Four spinless fermions in a tilted box with a barrier, in one dimension

Four spinless fermions (ħ = m = 1) move in the continuum between hard walls at x = ±2, in the potential v(x) = 0.1x + 2χ[−0.25, 0.25], where χ is 1 on its interval and 0 elsewhere. They have the softened dipolar repulsion w(r) = 2/(r² + 1)^(3/2). E is the lowest level, and E′ the second level.

Bounds, including those on w, one-particle levels and Onsager's cost, are rounded outwards (lower ones down, upper ones up). Tabulated gaps and the percentage recovered come from the printed numbers.

The lowest one-particle levels are:
orbital | free wavenumber | energy to first order in v | certified at least
1 | (1/4)π | 0.308 + 0.494 | 0.678
2 | (1/2)π | 1.234 + 0.025 | 1.266
3 | (3/4)π | 2.776 + 0.446 | 3.245
4 | π | 4.935 + 0.091 | 5.022
5 | (5/4)π | 7.711 + 0.368 | 8.114
6 | (3/2)π | 11.103 + 0.175 | 11.271
Dropping w gives E ≥ 0.678 + 1.266 + 3.245 + 5.022 = 10.211, and w ≥ w(4) ≥ 0.028 for each of six pairs raises that to 10.379.

Onsager: w is positive definite, so the four particles with countercharges 0.9, 1.1, 1.1 and 0.9 at −1.5, −0.5, 0.5 and 1.5 have energy ≥ 0, self-terms included. In place of their repulsion, v gains 0.9w(|x + 1.5|) + 1.1w(|x + 0.5|) + 1.1w(|x − 0.5|) + 0.9w(|x − 1.5|), at a cost of ½(4 + 0.9² + 1.1² + 1.1² + 0.9²)w(0) + 3.19w(1) + 1.98w(2) + 0.81w(3) ≤ 10.702. The new levels give E ≥ 4.123 + 4.550 + 6.561 + 8.285 − 10.702 = 12.817, recovering 78% of w's effect (about 3.36).

A preliminary trial state gives E ≤ 13.57. Bazley's inequality w ≥ P[P(w + c)⁻¹P]⁻¹P − c holds for any projection P and shift c > 0. If P keeps the orbital products with energy under the cutoff 13.57 + 6c, all others stay at or above 13.57, and a finite matrix gives the bound. Projected singly, the pairs in the orbitals (1,2,3,4), even or odd under exchange, would trade means for harmonic means:
pair | number | ⟨w⟩ | 1/⟨1/(w + 0.5)⟩ − 0.5
(1,2) odd | 1 | 0.846 − 0.483 ≈ 0.363 | 0.288
(1,3) odd | 1 | 0.874 − 0.247 ≈ 0.627 | 0.494
(1,4) odd | 1 | 0.838 − 0.126 ≈ 0.712 | 0.536
(2,3) odd | 1 | 0.810 − 0.216 ≈ 0.594 | 0.394
(2,4) odd | 1 | 0.822 − 0.184 ≈ 0.638 | 0.442
(3,4) odd | 1 | 0.805 − 0.316 ≈ 0.489 | 0.308
First order is about 10.211 + 0.363 + 0.627 + 0.712 + 0.594 + 0.638 + 0.489 ≈ 13.634. The cutoff 16.57 keeps four states and gives 13.368. The best trial state's main configurations in the first eight orbitals have these uncertified weights.
orbitals | energy | in that matrix's lowest state | in the best trial state
(1,2,3,4) | 0.678 + 1.266 + 3.245 + 5.022 = 10.211 | 0.9923 | 0.9886
(1,2,4,5) | 0.678 + 1.266 + 5.022 + 8.114 = 15.080 | 0.0066 | 0.0085
(1,2,3,6) | 0.678 + 1.266 + 3.245 + 11.271 = 16.460 | 0.0010 | 0.0016
(1,3,4,6) | 0.678 + 3.245 + 5.022 + 11.271 = 20.216 | left out | 0.0004
(2,3,4,5) | 1.266 + 3.245 + 5.022 + 8.114 = 17.647 | left out | 0.0004
all others | – | 0.0001 | 0.0005

Rayleigh–Ritz gives upper bounds, and gaps are relative to w's effect, 3.36.
c | cutoff | states | lower | upper | gap | time
0.5 | 16.57 | 4 | 13.36 | 13.58 | 6.5% | 50 ms
1.5 | 22.57 | 12 | 13.538 | 13.571 | 0.98% | 60 ms
3 | 31.57 | 33 | 13.5628 | 13.5670 | 0.13% | 70 ms
5 | 43.57 | 82 | 13.56584 | 13.56630 | 0.014% | 80 ms
10 | 73.57 | 324 | 13.56611 | 13.56625 | 0.0042% | 0.18 s
20 | 133.57 | 1357 | 13.56611 | 13.56625 | 0.0042% | 1.7 s
So 13.56611 ≤ E ≤ 13.56625. Even without w, the enclosures of the orbital energies would leave a gap of 0.00013. The trial state has ⟨Σw⟩ ≈ 3.29 and largest natural occupations 1.000, 1.000, 1.000, 1.000.

The same method encloses the other states.
state | bound without w | main orbitals and weight | lower | upper | minus E
second level | 13.303 | (1,2,3,5), 98% | 16.93981 | 16.93995 | [3.37356, 3.37384]
third level | 15.080 | (1,2,4,5), 96% | 18.788544 | 18.788644 | [5.222294, 5.222534]

Other repulsions give:
w | E | E′ − E
0.2/(r² + 1)^(3/2) | [10.55439, 10.55453] | [3.12185, 3.12213]
0.5/(r² + 1)^(3/2) | [11.06404, 11.06418] | [3.16591, 3.16620]
1/(r² + 1)^(3/2) | [11.90635, 11.90649] | [3.23743, 3.23771]
3/(r² + 1)^(3/2) | [15.19579, 15.19593] | [3.50099, 3.50130]